A four-state model of the π population of C3 in 3-chlorofuran, bounded by hand

3-Chlorofuran, C₄H₃ClO, is the planar ring O–CH–C(Cl)–CH–CH, numbered 1 to 5 in that order, with Cl6 on C3. The ring atoms lie on a circle in the yz plane, with z pointing from its centre to O1 and numbers increasing from +z towards +y, and outside bonds are radial. It has O1–C2 = 1.34, C2–C3 = 1.38, C3–C4 = 1.43, C4–C5 = 1.37, C5–O1 = 1.34, C3–Cl6 = 1.73 and C–H = 1.09 Å. Take the Coulomb Hamiltonian Ĥ of 8 π electrons (44 more are frozen) in 6 orbitals: π₁² π₂² π₃² π₄² of Hartree–Fock (RHF) in cc-pVDZ, and the 2 virtual π combinations closest to the STO-3G space. A is the π population of C3, the number of electrons in its atomic orbital. Atomic orbitals are the valence STO-3G functions, projected on the active orbitals and Löwdin-orthogonalized.

Keep only the RHF determinant Φ and the normalized parts π₄² → π₅² of ĤΦ, π₄ → π₆ of AΦ and π₃ π₄ → π₅ π₆ of ĤΦ. In that order, rounding defines a finite model. With rows separated by semicolons, the energy above Φ's, in 0.01 Eh, is
H = [0, 8, 0, 9; 8, 63, −8, −9; 0, −8, 46, 4; 9, −9, 4, 84],
and A = 1.1089 + 0.01B, with
B = [0, 0, 32, 0; 0, −7, 0, 0; 32, 0, 16, 19; 0, 0, 19, 13].
Enclose ⟨B⟩ in the lowest eigenvector ψ of H, whose eigenvalue is E₀. Bounds are rounded outwards.

The bounds on s² and 2sΔ, and the second proof's energy U, are rounded up before they are used. Widths and the percentage come from the printed numbers.

Without its first row and column, H has Gershgorin discs that start at 63 − 8 − 9 = 46, 46 − 8 − 4 = 34 and 84 − 9 − 4 = 71. By interlacing, its second eigenvalue is at least β = 34. The discs of B give −35 ≤ B ≤ 67. A trial vector with mean energy U and variance σ² is within an angle of ψ whose sine s obeys s² ≤ σ²/(σ² + (β − U)²). If B has mean b and variance Δ² in it, splitting ψ along and across it gives b − 2sΔ − s²(b + 35) ≤ ⟨B⟩ ≤ b + 2sΔ + s²(67 − b).

Φ itself has U = b = 0, σ² = 8² + 9² = 145 and Δ² = 32² = 1024. So s² ≤ 145/(145 + 34²) ≈ 0.112, 2sΔ ≤ 21.5, and ⟨B⟩ lies in [−26, 30].

First-order perturbation theory gives (1, −8/63, 0/46, −9/84), and 20 times that rounds to v = (20, −3, 0, −2). Then v·v = 413, Hv = (−42, −11, 16, 39) and Bv = (0, 21, 602, −26), so U = −885/413 ≈ −2.14286, σ² = 3662/413 − U² ≈ 4.2750, b = −11/413 ≈ −0.027 and Δ² = 363521/413 − b² ≈ 880.2. So s² ≤ 4.2750/(4.2750 + 36.143²) ≈ 0.00327, 2sΔ ≤ 3.40, and ⟨B⟩ lies in [−3.6, 3.6].

Correcting each entry but the first by its residual over H_ii − U gives (20, −3 + 17.4/65.1, −16/48.1, −2 − 34.7/86.1), and 5 times that rounds to v = (100, −14, −2, −12). Then v·v = 10344, Hv = (−220, 42, −28, 10) and Bv = (−64, 98, 2940, −194), so U = −22652/10344 ≈ −2.189869, σ² = 51048/10344 − U² ≈ 0.13951, b = −11324/10344 ≈ −1.095 and Δ² = 8694936/10344 − b² ≈ 839.4. So s² ≤ 0.13951/(0.13951 + 36.19²) ≈ 0.000107, 2sΔ ≤ 0.600, and ⟨B⟩ lies in [−1.7, −0.4].

A second proof needs no gap. If H + λB − L is positive, its mean in ψ gives λ⟨B⟩ ≥ L − E₀ ≥ L − U, with U = −2.1898 from the last v. Each L is just under the lowest eigenvalue of H + λB, found numerically, at the best of 12 round λ of each sign. For λ = 0.01 and L = −2.2014 that matrix is [2.2014, 8, 0.32, 9; 8, 65.1314, −8, −9; 0.32, −8, 48.3614, 4.19; 9, −9, 4.19, 86.3314]. Eliminating from the last row up, exactly but shown rounded, leaves [1.26316, 8.93824, −0.11681; 8.93824, 64.19316, −7.56319; −0.11681, −7.56319, 48.15804], then [1.26287, 8.9199; 8.9199, 63.00536], and finally 1.26287 − 8.9199²/63.00536 ≈ 5×10⁻⁵. All pivots are positive, so ⟨B⟩ ≥ (−2.2014 + 2.1898)/0.01 = −1.16.

For λ = −0.01 and L = −2.1868 that matrix is [2.1868, 8, −0.32, 9; 8, 65.2568, −8, −9; −0.32, −8, 48.0268, 3.81; 9, −9, 3.81, 86.0568]. Eliminating from the last row up, exactly but shown rounded, leaves [1.24556, 8.94124, −0.71846; 8.94124, 64.31556, −7.60154; −0.71846, −7.60154, 47.85812], then [1.23478, 8.82712; 8.82712, 63.10817], and finally 1.23478 − 8.82712²/63.10817 ≈ 0.0001. All pivots are positive, so ⟨B⟩ ≤ (−2.1868 + 2.1898)/(−0.01) = −0.3.

The second proof's interval is 1.5 times narrower than the first proof's best. Together they put ⟨B⟩ in [−1.16, −0.4], and this model's ⟨A⟩ in [1.0973, 1.1049]. Diagonalization (uncertified) gives E₀ = −2.1922, a second eigenvalue of 43.0 against β = 34, and ⟨B⟩ = −0.733, of whose size the width is 104%. With all ¹A′ states of these orbitals, ⟨A⟩ would be 1.102; the bounds cover neither the truncation nor the rounding.